Exactly solvable pieces for the spin-1 Heisenberg model on a partly diamond-decorated triakis triangular lattice, J = (1, 3/4, 1)

Spins 1 sit on the infinite triakis triangular lattice with each bond of one kind replaced by a bonded pair of sites, each joined to both its ends. Its 2D cell has nine sites (A, B1 to B6, C1, C2), and B1(−1,1) is B1 shifted by (−1,1) cells. Each cell's 21 bonds form three symmetry classes:
class 1, J₁ = 1: A–B1, A–B1(−1,1), A–B2, A–B2(−1,1), A–B3, A–B3(0,−1), A–B4, A–B4(0,−1), A–B5, A–B5(1,0), A–B6, A–B6(1,0) (making a connected net)
class 2, J₂ = 3/4: B1–B2, B3–B4, B5–B6 (making dimers)
class 3, J₃ = 1: A–C1, A–C1(1,0), A–C1(0,1), A–C2, A–C2(−1,0), A–C2(0,−1) (original bonds, making a connected net)
H = Σ J Sᵢ·Sⱼ counts each bond once, with ħ = 1. Bound the ground-state energy per site, e.

Decimal bounds are rounded outwards (lower ones down, upper ones up). Gaps and percentages come from the printed numbers.

Let cₖ be the mean of ⟨S·S⟩ over class k. The classes have 4/3, 1/3 and 2/3 bonds per site, so e = (4/3)c₁ + (1/4)c₂ + (2/3)c₃. An operator inequality on a small piece, averaged over its symmetry copies, constrains c₁, c₂ and c₃ in any state. Minimizing e under such constraints gives a lower bound. A piece's sites are numbered as listed, and a sum of spins shares its letter with its quantum number.

Single bonds allow −2 ≤ c₁, c₂, c₃ ≤ 1, so e ≥ −9/2, with the optimum c = (−2, −2, −2).

Stars.
(a) On the three-arm star {B1, A, B2, A(1,−1)}, K = S₂+S₃+S₄ and T = S₁+K give S₁·K = (1/2)T(T+1) − (1/2)K(K+1) − 1, with minimum −4 at (K, T) = (3, 2) (next −3 at (2, 1), then −2 at (1, 0)). Its bonds 1–2, 1–4 (class 1) and 1–3 (class 2) give 2c₁ + c₂ ≥ −4, which the last optimum's −6 violates.
(b) On the six-arm star {A, C1, C2, C1(1,0), C1(0,1), C2(−1,0), C2(0,−1)}, K = S₂+…+S₇ and T = S₁+K give S₁·K = (1/2)T(T+1) − (1/2)K(K+1) − 1, with minimum −7 at (K, T) = (6, 5) (next −6 at (5, 4), then −5 at (4, 3)). Its six bonds of class 3 give 6c₃ ≥ −7, which the last optimum's −12 violates.
(c) On the 18-arm star {A, B1, B2, B3, B4, B5, B6, C1, C2, B3(0,−1), B4(0,−1), B5(1,0), B6(1,0), C1(1,0), C1(0,1), C2(−1,0), C2(0,−1), B1(−1,1), B2(−1,1)}, K = S₂+…+S₁₉ and T = S₁+K give S₁·K = (1/2)T(T+1) − (1/2)K(K+1) − 1, with minimum −19 at (K, T) = (18, 17) (next −18 at (17, 16), then −17 at (16, 15)). Its twelve class-1 and six class-3 bonds give 12c₁ + 6c₃ ≥ −19, which the last optimum's −36 violates.
By (a), (b) and (c), e = (1/4)(2c₁ + c₂) + (1/24)(6c₃) + (5/72)(12c₁ + 6c₃) ≥ −1 − 7/24 − 95/72 = −47/18, now at c = (−1, −2, −7/6).

Simplices.
(d) On the triangle {A, B1, B2}, T = S₁+S₂+S₃ gives S₁·S₂ + S₁·S₃ + S₂·S₃ = (1/2)T(T+1) − 3, with minimum −3 at T = 0 (next −2 at 1, then 0 at 2). Its bonds 1–2, 1–3 (class 1) and 2–3 (class 2) give 2c₁ + c₂ ≥ −3, which the last optimum's −4 violates.
By (b), (c) and (d), e = (1/24)(6c₃) + (5/72)(12c₁ + 6c₃) + (1/4)(2c₁ + c₂) ≥ −7/24 − 95/72 − 3/4 = −85/36, now at c = (−1, −1, −7/6).

Complete multipartite pieces gain nothing, as c = (−1, −1, −7/6) still satisfies all 5 inequalities kept for these pieces, which aren't listed here.

Pieces with weighted inner bonds.
(e) On the braced square {A, A(1,0), B5(1,0), B6(1,0)}, K = S₁+S₂, L = S₃+S₄ and T = K+L give 2K·L + 3S₃·S₄ = T(T+1) + (1/2)L(L+1) − K(K+1) − 6, with minimum −9 at (K, L, T) = (2, 1, 1) and (2, 2, 0) (next −7 at (1, 1, 0) and (2, 2, 1)). Its bonds 1–3, 1–4, 2–3, 2–4 (class 1) and 3–4 (class 2), counted with their weights, give 8c₁ + 3c₂ ≥ −9, which the last optimum's −11 violates.
By (b), (c) and (e), e = (1/18)(6c₃) + (1/18)(12c₁ + 6c₃) + (1/12)(8c₁ + 3c₂) ≥ −7/18 − 19/18 − 3/4 = −79/36, now at c = (−1, −1/3, −7/6).

Trial states give upper bounds.
Put B1, B2, B3, B4, B5, B6, C1 and C2 down and A up in every cell. Then 12 of 12, 0 of 3 and 6 of 6 bonds are antiparallel, so c = (−1, 1, −1) and e ≤ −7/4 = −1.75.
On each antiparallel bond, with i up and j down, now apply exp(−2iθ SˣᵢSʸⱼ), and write s = sin θ, u = cos θ. These gates commute, and a partner of spin S shortens a site's mean spin by u^(2S). Summing 2S over a site's partners gives m = 36 (A), 4 (B1, B2, B3, B4, B5, B6) and 6 (C1, C2). With g = uᵐ⁻¹, a gated bond's ⟨S·S⟩ is multiplied by gᵢgⱼ + s(gᵢ + gⱼ), and any other's by u^(2S) for each partner that its ends don't share:
  c₁ = −u³⁸ − su³ − su³⁵
  c₂ = 1
  c₃ = −u⁴⁰ − su⁵ − su³⁵
At s = 0.05, c ≈ (−1.0512, 1, −1.0487) and e ≤ −1.8507.

Each row keeps the pieces above it, except in the last column. Gaps run from the exact fractions above to the −1.8507 of the gated state, relative to its magnitude.
pieces added | inequalities kept for these pieces (the strongest for each left side) | e ≥ | gap | e ≥ from these and single bonds
single bonds | 6 | −4.5000 | 143% | −4.5000
stars | 6 | −2.6112 | 41% | −2.6112
simplices | 1 | −2.3612 | 28% | −3.7500
complete multipartite pieces | 5 | −2.3612 | 28% | −3.1667
pieces with weighted inner bonds | 22 | −2.1945 | 19% | −2.4167
The last column also rests on:
  4c₁ + 2c₃ ≥ −8, from equal weights on the complete bipartite graph of 2 + 3 sites {A, A(1,0), C2, B5(1,0), B6(1,0)}
  4c₁ + c₂ + 2c₃ ≥ −7, from weights 1 (1–3, 1–4, 1–5, 2–3, 2–4, 2–5, 4–5) on the 5-site piece {A, A(1,0), C2, B5(1,0), B6(1,0)}
  for simplices, e = (5/6)c₁ + (2/3)c₃ + (1/4)(2c₁ + c₂) ≥ −5/3 − 4/3 − 3/4 = −15/4
  for complete multipartite pieces, e = (1/4)c₂ + (1/3)(4c₁ + 2c₃) ≥ −1/2 − 8/3 = −19/6
  for pieces with weighted inner bonds, e = (1/12)(−c₂) + (1/3)(4c₁ + c₂ + 2c₃) ≥ −1/12 − 7/3 = −29/12
Of the inequalities kept in all rows together, 27 aren't printed above, as no bound in the table needs them.

So −2.1945 ≤ e ≤ −1.8507. The gated state leaves slack 0.7078 in (b), 0.0934 in (c) and 3.5904 in (e). Multiplied by 1/18, 1/18 and 1/12, that is 11%, 2% and 87% of the gap of 0.3438. With e ≤ −1.8507, single bonds and the lettered inequalities force −1.500 ≤ c₁ ≤ −0.484; c₂ ≥ −1.709; −1.167 ≤ c₃ ≤ −0.151.

Varying J₂ alone also uses:
  4c₁ + 3c₂ ≥ −6, from weights 3 (3–4) and 1 (1–3, 1–4, 2–3, 2–4) on the braced square {A, A(1,0), B5(1,0), B6(1,0)}
The bound is then a broken line:
J₂ | optimal c | e ≥
0 to 3/2 | (−1, −1/3, −7/6) | −19/9 − (1/9)J₂
3/2 to 2 | (−3/4, −1, −7/6) | −16/9 − (1/3)J₂